The vertical singlet–triplet gap of carbon suboxide, by partitioning

Carbon suboxide, C₃O₂, has the SMILES O=C=C=C=O, whose order numbers its heavy atoms. It is held planar, with these (y, z) in Å and their images under y → −y and z → −z: O1 (0, −2.45), C2 (0, −1.28), C3 (0, 0). Ĥ is the Coulomb Hamiltonian of 24 electrons (10 more are frozen) in 14 orbitals: 4σg² 3σu² 5σg² 4σu² 6σg² 5σu² 1πu⁴ 1πg⁴ 2πu⁴ of Hartree–Fock (RHF) in cc-pVDZ, and the lowest 2 of the 8 virtual combinations closest to the STO-3G space. Its rounded integrals define a finite-basis problem, not the continuum one. Energies are in mEh, with totals counted from E(RHF) = −263.299 Eh. The Fock levels are 4σg −1496, 3σu −1494, 5σg −1113 (42% on C3), 4σu −942 (44% on C3), 6σg −759, 5σu −747, 1πu −665, 1πg −634, 2πu −405 (56% on C3) and 2πg 134. Percentages are uncertified weights of orbitals on atoms and, below, of vectors in excitations i → a of the RHF determinant (only the largest are listed). The active orbitals are then relaxed to minimize the mean energy of the two states below (CASSCF), and keep their names.

Bound G = E(triplet) − E(singlet) between the lowest states of each spin in these orbitals (labels in D₂h), from growing sets of perturbatively selected configurations. Bounds are rounded outwards. Widths are taken from the printed bounds; other table entries, intermediate steps and diagnostics use unrounded values.

As an exception, the bounds on G come from the printed bounds on the two energies. The Ritz bound U is rounded up.

Each set starts from the heaviest configuration in its spin's lowest state, as found by an untimed diagonalization. The kept configurations give a Ritz bound U, with residual r. Replacing Ĥ's block among the others by anything smaller gives a lower bound, as a small Schur complement. Two choices are a flat floor q, and a scaled diagonal U + κ(D − U), with D each configuration's mean energy. The best q and κ are found from that whole block, and proved by Cholesky factorizations. For small r, the scaled bound is usually about U − e₂/κ, where e₂ = Σr²/(D − U) is the second-order correction.

The singlet (465 ¹Ag states) starts from RHF's occupations. Its largest second-order terms are 60.6 (2πu² → 2πg²), 24.4 (1πg² → 2πg²) and 19.6 (1πu² → 2πg²). With a residual norm of 292.64 and q = 285, the flat bound is 148.61 − √(136.39² + 292.64²) ≈ −174.3.
kept | ms | U | ‖r‖ | q | flat bound | e₂ | κ | scaled bound | state that limits κ
1 | 44 | 12.3 | 293 | 285 | −174.3 | 111 | 0.43 | −155.0 | 57% 1πg → 2πg
4 | 43 | −21.8 | 226 | 304 | −137.9 | 50.6 | 0.47 | −111.9 | 57% 1πg → 2πg
14 | 43 | −55.1 | 139 | 359 | −112.7 | 14.3 | 0.56 | −83.9 | 46% 1πu 2πu → 2πg²
42 | 45 | −66.1 | 55.6 | 359 | −75.3 | 1.61 | 0.59 | −69.0 | 47% 2πu² → 2πg²
99 | 52 | −67.53 | 21.0 | 704 | −68.20 | 0.194 | 0.68 | −67.85 | 15% 6σg 5σu 1πu → 2πg³
209 | 84 | −67.674 | 9.19 | 1352 | −67.738 | 0.0314 | 0.70 | −67.723 | 22% 6σg² 1πu 2πu → 2πg⁴
With 99 kept, the scaled bound is 0.15 under the uncertified −67.703, and the flat one 0.50.

The triplet (522 ³B₁u states) starts from 2πu → 2πg. Left outside is a state that is 90% 2πu → 2πg, too low for a useful κ. With a residual norm of 226.81 and q = 144, the flat bound is 146.95 − √(2.95² + 226.81²) ≈ −79.9.
kept | ms | U | ‖r‖ | q | flat bound | e₂ | κ | scaled bound | state that limits κ
1 | 29 | 150.0 | 227 | 144 | −79.9 | – | – | – | 90% 2πu → 2πg
5 | 57 | 141.1 | 209 | 324 | 2.5 | 48.5 | 0.45 | 52.4 | 46% 1πu → 2πg
17 | 57 | 108.8 | 113 | 338 | 14.3 | 12.5 | 0.49 | 75.0 | 45% 1πu → 2πg
46 | 55 | 97.2 | 52.6 | 406 | 86.8 | 1.91 | 0.62 | 93.8 | 31% 1πg 2πu → 2πg²
110 | 67 | 95.30 | 14.2 | 613 | 94.84 | 0.0955 | 0.63 | 95.13 | 28% 6σg² 2πu → 2πg³
235 | 110 | 95.213 | 4.20 | 859 | 95.186 | 0.00793 | 0.70 | 95.199 | 30% 5σu² 1πu → 2πg³
With 110 kept, the scaled bound is 0.075 under the uncertified 95.205, and the flat one 0.36. Plain U − e₂ is no bound: with 17 kept it gives 96.3, above that 95.205. Ignoring the signs outside the kept 110, as Gershgorin's discs do, would cut κ from 0.63 to 0.03.

Factorizations show that no other symmetry of either spin in this space falls below its bound. Row by row, with the better lower bound, G lies in [−92.2, 305.0], [74.2, 253.0], [130.1, 192.7], [159.9, 166.2], [162.66, 163.15] and [162.873, 162.936]. The last is [4.4320, 4.4338] eV, with a width of 0.039% of the uncertified |G| = 162.9 mEh. In this space the singlet is lower, as row 2 is the first to show.